A correlation in the repulsive lattice gas on the stacked Lieb lattice

The infinite stacked Lieb lattice has sites A, B and C in each cell (x,y,z). The bonds are A–A(0,0,1), A–B, A–B(−1,0,0), A–C, A–C(0,−1,0), B–B(0,0,1), C–C(0,0,1) and their translates, where a bare letter means cell 0. Each site holds n = 0 or 1 particles. The Boltzmann weight has a factor (1/2)^(nᵢnⱼ) for each bond and 2^nᵢ for each site. Bound ⟨nᵢnⱼ⟩ on sites A and B(−1,0,0), averaged over the lattice's symmetries, in any periodic Gibbs state.

Bounds are rounded outwards (lower ones down, upper ones up), and the gaps between them come from the printed numbers.

Averaging over lattice symmetries keeps a state Gibbs. In a Gibbs state any finite set of free sites has Boltzmann probabilities given its boundary (the Dobrushin–Lanford–Ruelle equations), but the boundary's distribution is unknown. So any quantity's average lies between its least and greatest conditional mean, and terms that average to zero by symmetry may be added to it first. The tables give these conditional means, with one boundary state for each distinct row of means, and in each ⟨X⟩ is the wanted average.

Let site 0 = A be free, with the boundary 1 = A(0,0,1), 2 = A(0,0,−1), 3 = B, 4 = B(−1,0,0), 5 = C, 6 = C(0,−1,0). Take X = (n₀n₃ + n₀n₄ + n₀n₅ + n₀n₆)/4, Y = n₀ and V = (n₁ + n₂)/2. By symmetry ⟨Y⟩ = ⟨V⟩.
boundary | odds 0:1 | X | Y | V | X − (1/11)(Y − V)
000000 | 1:2 | 0 | 2/3 | 0 | −0.061
000001 | 1:1 | 1/8 | 1/2 | 0 | 0.080
000011 | 2:1 | 1/6 | 1/3 | 0 | 3/22
000111 | 4:1 | 3/20 | 1/5 | 0 | 0.132
001111 | 8:1 | 1/9 | 1/9 | 0 | 0.101
010000 | 1:1 | 0 | 1/2 | 1/2 | 0
010001 | 2:1 | 1/12 | 1/3 | 1/2 | 0.098
010011 | 4:1 | 1/10 | 1/5 | 1/2 | 0.127
010111 | 8:1 | 1/12 | 1/9 | 1/2 | 0.119
011111 | 16:1 | 1/17 | 1/17 | 1/2 | 0.099
110000 | 2:1 | 0 | 1/3 | 1 | 0.061
110001 | 4:1 | 1/20 | 1/5 | 1 | 0.123
110011 | 8:1 | 1/18 | 1/9 | 1 | 3/22
110111 | 16:1 | 3/68 | 1/17 | 1 | 0.130
111111 | 32:1 | 1/33 | 1/33 | 1 | 0.118
X is least at 000000, 010000 and 110000, so ⟨X⟩ ≥ 0. X − (1/11)(Y − V) is greatest at 000011 and 110011, so ⟨X⟩ ≤ 3/22.

Using every such identity gives a linear program for the boundary states' probabilities. Each row below adds one set of free sites, which replaces any that it contains. Gaps are relative to |⟨nᵢnⱼ⟩|, which is 0.0960 at the last row's midpoint.
region added | unknowns | ⟨nᵢnⱼ⟩ ≥ | ⟨nᵢnⱼ⟩ ≤ | gap | time
each single site | 27 | 0.044 | 0.129 | 89% | 0.03 s
B, B(0,0,1) | 42 | 0.064 | 0.118 | 56% | 0.03 s
B(−1,0,0), A | 144 | 0.081 | 0.112 | 32% | 0.05 s
A, A(0,0,1) | 267 | 0.082 | 0.107 | 26% | 0.1 s
B, B(0,0,1), B(0,0,2) | 327 | 0.084 | 0.107 | 24% | 0.2 s
B(−1,0,−1), B(−1,0,0), A | 591 | 0.087 | 0.104 | 18% | 0.9 s
B(−1,0,−1), B(−1,0,0), A, B(−1,0,1) | 555 | 0.087 | 0.104 | 18% | 0.6 s
B(0,0,−1), A, B, A(1,0,0), B(0,0,1) | 891 | 0.090 | 0.102 | 13% | 2 s

In row 3, the range is [0.005, 0.286] from one region and its own symmetries alone, [0.067, 0.170] with identities between single sites and [0.079, 0.112] with those between pairs. With the weight (1/2)^(nᵢnⱼ) changed to w^(nᵢnⱼ), row 3 gives [0.011, 0.038] at w = 1/5, [0.032, 0.066] at w = 1/3, [0.163, 0.181] at w = 2/3 and [0.257, 0.264] at w = 4/5.